Anisotropic chiral Rabi model: lowest level of a sector

A doublet (σz = ±1, σ₊ = σ₋† = |↑⟩⟨↓|) couples to untruncated oscillators a and b. In units of a's quantum,
H = a†a + 1.5b†b + 2.5σz + (aσ₊ + a†σ₋) + 0.8(b†σ₊ + bσ₋).
Enclose the lowest energy E among the states that H connects to |0,0,↓⟩ (no quanta in a, none in b).

Bounds are rounded outwards (lower ones down, upper ones up). Gaps, misses and percentage errors come from the printed numbers.

aσ₊ annihilates |0,0,↓⟩, and b†σ₊ and a†σ₋ alternately generate |0,0,↓⟩, |0,1,↑⟩, |1,1,↓⟩, |1,2,↑⟩, |2,2,↓⟩, …. In this chain d(n) = ⟨n|H|n⟩ and β(n) = ⟨n−1|H|n⟩², counting sites from 0.
|j,j,↓⟩: d(2j) = j + 1.5j − 2.5 = 2.5j − 2.5, β(2j) = j.
|j,j+1,↑⟩: d(2j+1) = j + 1.5(j+1) + 2.5 = 2.5j + 4, β(2j+1) = 0.64(j+1).
Thus d = −2.5, 4, 0, 6.5, 2.5, 9, 5, 11.5, … and β = 0, 0.64, 1, 1.28, 2, 1.92, 3, 2.56, ….

For any weight q > 0, a link can lower the energy by at most qψ(n)² + (β/q)ψ(n−1)², by a completed square. So H ≥ diag R, with R(n) = d(n) − q(n) − β(n+1)/q(n+1) and q(0) = 0. The weights q(2j) = 2.5j and q(2j+1) = 2.5(j+1) give
R(2j) = 2.5j − 2.5 − 2.5j − 0.256 = −2.756,
R(2j+1) = 2.5j + 4 − 2.5(j+1) − 0.4 = 1.1.
So R = −2.756, 1.1, −2.756, 1.1, −2.756, … and E ≥ R(0) = −2.756.

Now keep sites 0 to 3 exact. For the tail, q(2j) = 2j and q(2j+1) = 2(j+1) give
R(2j) = 2.5j − 2.5 − 2j − 0.32 = 0.5j − 2.82,
R(2j+1) = 2.5j + 4 − 2(j+1) − 0.5 = 0.5j + 1.5.
Beyond site 3, R(n) ≥ R(4) = −1.82 ≥ x = −2.6034, so there the pivots of H − x, eliminated inwards by p(n) = d(n) − x − β(n+1)/p(n+1), are at least q(n). From q(4) = 4, rounding down:
p(3): 9.1034 − 2/4 → 8.6034
p(2): 2.6034 − 1.28/8.6034 → 2.4546
p(1): 6.6034 − 1/2.4546 → 6.196
p(0): 0.1034 − 0.64/6.196 → 0.0001
All are positive, so E ≥ −2.6034. The state ψ = (100, −13, 5, −1) has Σψ² = 10195 and Σdψ² = −25000 + 676 + 6.5 = −24317.5, and the links subtract 2(1300√0.64 + 65√1 + 5√1.28) ≥ 2221.3, so ⟨H⟩ ≤ (−24317.5 − 2221.3)/10195 ≤ −2.6031.

The coupling lowers the level by S = d(0) − E ≈ 0.103. Each row is a separate certificate, whose pivots keep more digits than the worked ones.
last site kept | lower (pivots) | upper (chain cut there) | gap/S | time
1 | −2.6049 | −2.5970 | 0.077 | 3 ms
2 | −2.60380 | −2.60291 | 0.0086 | 2 ms
3 | −2.603295 | −2.603272 | 2.2e-4 | 2 ms
4 | −2.6032907 | −2.6032894 | 1.3e-5 | 2 ms
5 | −2.603290040 | −2.603290011 | 2.8e-7 | 3 ms

The bound −2.756 misses by 148% of S, of which 41% is ⟨R⟩ − R(0) and 59% the dropped squares. Uncertified, ⟨a†a⟩ ≈ 0.00276, ⟨b†b⟩ ≈ 0.0192 and ⟨σz⟩ ≈ −0.967.

Second-order perturbation theory about site 0 gives −2.5 − 0.64/6.5 ≈ −2.59846, which is too high by 4.7% of S. Fourth order adds (0.64/6.5²)(0.64/6.5 − 1/2.5) ≈ −0.00457, and the sum, −2.60303, is too high by 0.25% of S.

With the couplings scaled by λ, new round weights, and the miss and S taken from each row's upper bound:
λ | bound from the least R | E | its miss/S
0.25 | −2.51600 | [−2.50618, −2.50617] | 159%
0.5 | −2.5640 | [−2.5250, −2.5249] | 157%
1.5 | −3.076 | [−2.748, −2.747] | 133%
2 | −3.524 | [−2.986, −2.985] | 111%
3 | −4.804 | [−3.975, −3.974] | 56%